Rydberg blockade on a king's graph with vacancies (50 atoms), at detuning Δ = 1

50 atoms sit on a square grid of spacing 1 (dots are empty):
  1  2  .  3  .  4  .  5
  .  6  7  8  .  9 10 11
 12 13 14 15 16 17  . 18
 19  . 20 21  .  . 22 23
 24  . 25 26  . 27 28 29
 30 31 32 33 34  . 35 36
 37 38 39 40 41 42 43 44
 45 46 47 48  . 49 50  .
A radius of 1.6 blockades 125 pairs. No such pair may be doubly excited. In units of half the Rabi frequency, H = −Σ σˣᵢ − Δk on the allowed configurations, where k counts excited atoms and Δ = 1. Bound the lowest energy E₀.

Bounds, including those on Hψ/ψ, ⟨k⟩ and the cliques' levels, are rounded outwards (lower ones down, upper ones up). Widths come from the printed bounds.

Keeping the blockade only inside the cliques {1,2,6}, {3,7,8}, {4}, {5,10,11}, {9,16,17}, {12,13,19}, {14,15,20,21}, {18,22,23}, {24,30,31}, {25,26,32,33}, {27,34}, {28,29,35,36}, {37,38,45,46}, {39,40,47,48}, {41,42,49}, {43,44,50} enlarges the space, which can only lower the energy. Each clique is then a superatom whose drive grows as √size, with lowest level −(1 + √(1 + 4×4))/2 > −2.562, −(1 + √(1 + 4×3))/2 > −2.303, −(1 + √(1 + 4×2))/2 = −2 and −(1 + √(1 + 4×1))/2 > −1.619, so E₀ ≥ −5×2.562 − 9×2.303 − 2 − 1.619 = −37.156. Keeping it inside the larger parts {1…25} and {26…50}, with 29,782 and 9818 states, certified diagonalization gives E₀ ≥ −18.281 − 15.527 = −33.808.

Off-diagonal elements are ≤ 0, so E₀ ≥ min Hψ/ψ for any ψ > 0 (Barta). The N(k) configurations with k excitations leave at most F(k) atoms free to be excited. Take ψ = 0.75ᵏ. Then Hψ/ψ (last column) is lowest for an excited set that leaves the most free:
k | N | F | −k/0.75 − k − 0.75F ≥
0 | 1 | 50 | −37.5
1 | 50 | 47 | −37.59
2 | 1100 | 45 | −38.42
3 | 14,077 | 42 | −38.5
4 | 116,807 | 40 | −39.34
5 | 663,673 | 37 | −39.42
6 | 2,660,453 | 34 | −39.5
7 | 7,646,799 | 31 | −39.59
8 | 15,871,586 | 28 | −39.67
9 | 23,795,353 | 25 | −39.75
10 | 25,615,425 | 22 | −39.84
11 | 19,544,742 | 19 | −39.92
12 | 10,335,552 | 16 | −40
13 | 3,647,949 | 12 | −39.34
14 | 804,249 | 8 | −38.67
15 | 97,106 | 4 | −38
16 | 4576 | 0 | −37.34
So this ψ gives E₀ ≥ −40.00. From above, ψ = 0.8ᵏ weights the rows by N×0.64ᵏ ≈ 1, 32, 451, 3690, 19,597, 71,261, 182,825, 336,310, 446,745, 428,659, 295,326, 144,215, 48,808, 11,025, 1556, 120, 3.63. The unrounded weights give ⟨k⟩ ≥ 8.350, so E₀ ≤ −(1 + 2/0.8)⟨k⟩ ≤ −29.22.

Now let ψ be any function of k. Barta gives E₀ ≥ −39.7 if every ratio r(k) = ψ(k+1)/ψ(k) has F(k)r(k) ≤ 39.7 − k − k/r(k−1). Rounding each down:
  r(0) = 39.7/50 → 0.794
  r(1) = (39.7 − 1 − 1/0.794)/47 → 0.7966
  r(2) = (39.7 − 2 − 2/0.7966)/45 → 0.7819
  r(3) = (39.7 − 3 − 3/0.7819)/42 → 0.7824
  then 0.7646, 0.761, 0.7592, 0.7574, 0.7549, 0.7511, 0.7448, 0.7332, 0.7083, 0.6955, 0.6963, 0.7893
and finally 39.7 − 16 − 16/0.7893 ≈ 3.4 ≥ 0. This is a tridiagonal eigenproblem with squared off-diagonals (k+1)F(k) = 50, 94, 135, 168, 200, 222, 238, 248, 252, 250, 242, 228, 208, 168, 120, 64. Rayleigh's upper bound replaces F(k) by its mean (k+1)N(k+1)/N(k), giving 50, 88.0, 115, 133, 142, 144, 141, 133, 121, 108, 92.3, 76.1, 59.6, 43.2, 27.2, 12.1.

Barta's and Rayleigh's bounds, each optimized separately, with parameters counted after symmetry and widths relative to the 13.29 that driving provably gains below −16:
  ψ(k), from the two tridiagonal eigenvalues (16 parameters): [−39.70, −29.29], 78%
The larger parts do better from below, and narrow that to [−33.808, −29.29], 34%.

Elsewhere ψ(k) gives [−10.94, −9.77] at Δ = −4, [−30.00, −22.34] at Δ = 0, [−51.13, −39.42] at Δ = 2 and [−323.17, −320.60] at Δ = 20. For large Δ the ends approach −16Δ − 64/Δ and −16Δ − 12.1/Δ.